Testing the pair occupations of five fermion modes

Let pᵢ = ⟨nᵢ⟩ and pᵢⱼ = ⟨nᵢnⱼ⟩, in percent. Does any state, with any mixture of particle numbers, have these values?
  (a) p₁ = 60, p₂ = 34, p₃ = 30, p₄ = 18, p₅ = 36, p₁₂ = 28, p₁₃ = 20, p₁₄ = 14, p₁₅ = 30, p₂₃ = 10, p₂₄ = 2, p₂₅ = 10, p₃₄ = 2, p₃₅ = 0, p₄₅ = 6
  (b) p₁ = 55, p₂ = 40, p₃ = 65, p₄ = 45, p₅ = 45, p₁₂ = 25, p₁₃ = 20, p₁₄ = 30, p₁₅ = 15, p₂₃ = 25, p₂₄ = 25, p₂₅ = 10, p₃₄ = 25, p₃₅ = 20, p₄₅ = 20
  (c) p₁ = 42, p₂ = 36, p₃ = 48, p₄ = 48, p₅ = 50, p₁₂ = 6, p₁₃ = 24, p₁₄ = 18, p₁₅ = 18, p₂₃ = 24, p₂₄ = 8, p₂₅ = 30, p₃₄ = 28, p₃₅ = 22, p₄₅ = 28
  (d) p₁ = 54, p₂ = 36, p₃ = 66, p₄ = 36, p₅ = 36, p₁₂ = 18, p₁₃ = 32, p₁₄ = 22, p₁₅ = 28, p₂₃ = 26, p₂₄ = 6, p₂₅ = 8, p₃₄ = 30, p₃₅ = 26, p₄₅ = 0

(a) A two-body density matrix must obey the N-representability conditions D, G and Q. Their diagonal parts say that a pair's four outcomes have nonnegative probabilities, pᵢⱼ, pᵢ − pᵢⱼ, pⱼ − pᵢⱼ and 100 − pᵢ − pⱼ + pᵢⱼ:
modes | both | first only | second only | neither
1 2 | 28 | 32 | 6 | 34
1 3 | 20 | 40 | 10 | 30
1 4 | 14 | 46 | 4 | 36
1 5 | 30 | 30 | 6 | 34
2 3 | 10 | 24 | 20 | 46
2 4 | 2 | 32 | 16 | 50
2 5 | 10 | 24 | 26 | 40
3 4 | 2 | 28 | 16 | 54
3 5 | 0 | 30 | 36 | 34
4 5 | 6 | 12 | 30 | 52
For three modes, the unknown ⟨nᵢnⱼnₖ⟩ cancels between opposite outcomes. All three agree with probability 100 − pᵢ − pⱼ − pₖ + pᵢⱼ + pᵢₖ + pⱼₖ (the T1 condition), and i alone differs with pᵢ − pᵢⱼ − pᵢₖ + pⱼₖ (T2):
modes | agree | each alone differs
1 2 3 | 34 | 22, 16, 28
1 2 4 | 32 | 20, 18, 30
1 2 5 | 38 | 12, 26, 24
1 3 4 | 28 | 28, 22, 22
1 3 5 | 24 | 10, 40, 26
1 4 5 | 36 | 22, 28, 14
2 3 4 | 32 | 24, 20, 24
2 3 5 | 20 | 14, 30, 36
2 4 5 | 30 | 28, 20, 22
3 4 5 | 24 | 34, 10, 32

All pass. But X = −n₁ + n₂ + n₃ + n₄ + n₅ is a whole number, so X(X − 1)/2 ≥ 0. As n² = n, its mean in percent would be
  p₁ − p₁₂ − p₁₃ − p₁₄ − p₁₅ + p₂₃ + p₂₄ + p₂₅ + p₃₄ + p₃₅ + p₄₅ = 60 − 28 − 20 − 14 − 30 + 10 + 2 + 10 + 2 + 6 = −2,
so no state has these values.

(b) For pairs:
modes | both | first only | second only | neither
1 2 | 25 | 30 | 15 | 30
1 3 | 20 | 35 | 45 | 0
1 4 | 30 | 25 | 15 | 30
1 5 | 15 | 40 | 30 | 15
2 3 | 25 | 15 | 40 | 20
2 4 | 25 | 15 | 20 | 40
2 5 | 10 | 30 | 35 | 25
3 4 | 25 | 40 | 20 | 15
3 5 | 20 | 45 | 25 | 10
4 5 | 20 | 25 | 25 | 30
For triples:
modes | agree | each alone differs
1 2 3 | 10 | 35, 10, 45
1 2 4 | 40 | 25, 20, 15
1 2 5 | 10 | 25, 20, 45
1 3 4 | 10 | 30, 50, 10
1 3 5 | −10 | 40, 40, 30
1 4 5 | 20 | 30, 10, 40
2 3 4 | 25 | 15, 40, 20
2 3 5 | 5 | 25, 30, 40
2 4 5 | 25 | 25, 10, 40
3 4 5 | 10 | 40, 20, 30

The negative entry for modes 1, 3 and 5 rules them out. In another form, X = n₁ + n₃ + n₅ − 1 is a whole number, so X(X − 1)/2 ≥ 0. Its mean in percent would be
  100 − p₁ − p₃ − p₅ + p₁₃ + p₁₅ + p₃₅ = 100 − 55 − 65 − 45 + 20 + 15 + 20 = −10,
so no state has these values.

(c) For pairs:
modes | both | first only | second only | neither
1 2 | 6 | 36 | 30 | 28
1 3 | 24 | 18 | 24 | 34
1 4 | 18 | 24 | 30 | 28
1 5 | 18 | 24 | 32 | 26
2 3 | 24 | 12 | 24 | 40
2 4 | 8 | 28 | 40 | 24
2 5 | 30 | 6 | 20 | 44
3 4 | 28 | 20 | 20 | 32
3 5 | 22 | 26 | 28 | 24
4 5 | 28 | 20 | 22 | 30
For triples:
modes | agree | each alone differs
1 2 3 | 28 | 36, 30, 6
1 2 4 | 6 | 26, 40, 28
1 2 5 | 26 | 48, 18, 8
1 3 4 | 32 | 28, 14, 26
1 3 5 | 24 | 22, 20, 34
1 4 5 | 24 | 34, 20, 22
2 3 4 | 28 | 32, 4, 36
2 3 5 | 42 | 4, 32, 22
2 4 5 | 32 | 26, 42, 0
3 4 5 | 32 | 26, 14, 28

All pass. But X = n₁ + 2n₂ − n₃ + n₄ − n₅ is a whole number, so X(X − 1)/2 ≥ 0. Its mean in percent would be
  p₂ + p₃ + p₅ + 2p₁₂ − p₁₃ + p₁₄ − p₁₅ − 2p₂₃ + 2p₂₄ − 2p₂₅ − p₃₄ + p₃₅ − p₄₅ = 36 + 48 + 50 + 12 − 24 + 18 − 18 − 48 + 16 − 60 − 28 + 22 − 28 = −4,
so no state has these values.

(d) For pairs:
modes | both | first only | second only | neither
1 2 | 18 | 36 | 18 | 28
1 3 | 32 | 22 | 34 | 12
1 4 | 22 | 32 | 14 | 32
1 5 | 28 | 26 | 8 | 38
2 3 | 26 | 10 | 40 | 24
2 4 | 6 | 30 | 30 | 34
2 5 | 8 | 28 | 28 | 36
3 4 | 30 | 36 | 6 | 28
3 5 | 26 | 40 | 10 | 24
4 5 | 0 | 36 | 36 | 28
For triples:
modes | agree | each alone differs
1 2 3 | 20 | 30, 24, 26
1 2 4 | 20 | 20, 34, 26
1 2 5 | 28 | 16, 38, 18
1 3 4 | 28 | 30, 26, 16
1 3 5 | 30 | 20, 36, 14
1 4 5 | 24 | 4, 42, 30
2 3 4 | 24 | 34, 16, 26
2 3 5 | 22 | 28, 22, 28
2 4 5 | 6 | 22, 38, 34
3 4 5 | 18 | 10, 32, 40

All pass. But X = −n₁ + n₂ − n₃ + 2n₄ + 2n₅ is a whole number, so X(X − 1)/2 ≥ 0. Its mean in percent would be
  p₁ + p₃ + p₄ + p₅ − p₁₂ + p₁₃ − 2p₁₄ − 2p₁₅ − p₂₃ + 2p₂₄ + 2p₂₅ − 2p₃₄ − 2p₃₅ + 4p₄₅ = 54 + 66 + 36 + 36 − 18 + 32 − 44 − 56 − 26 + 12 + 16 − 60 − 52 = −4,
so no state has these values.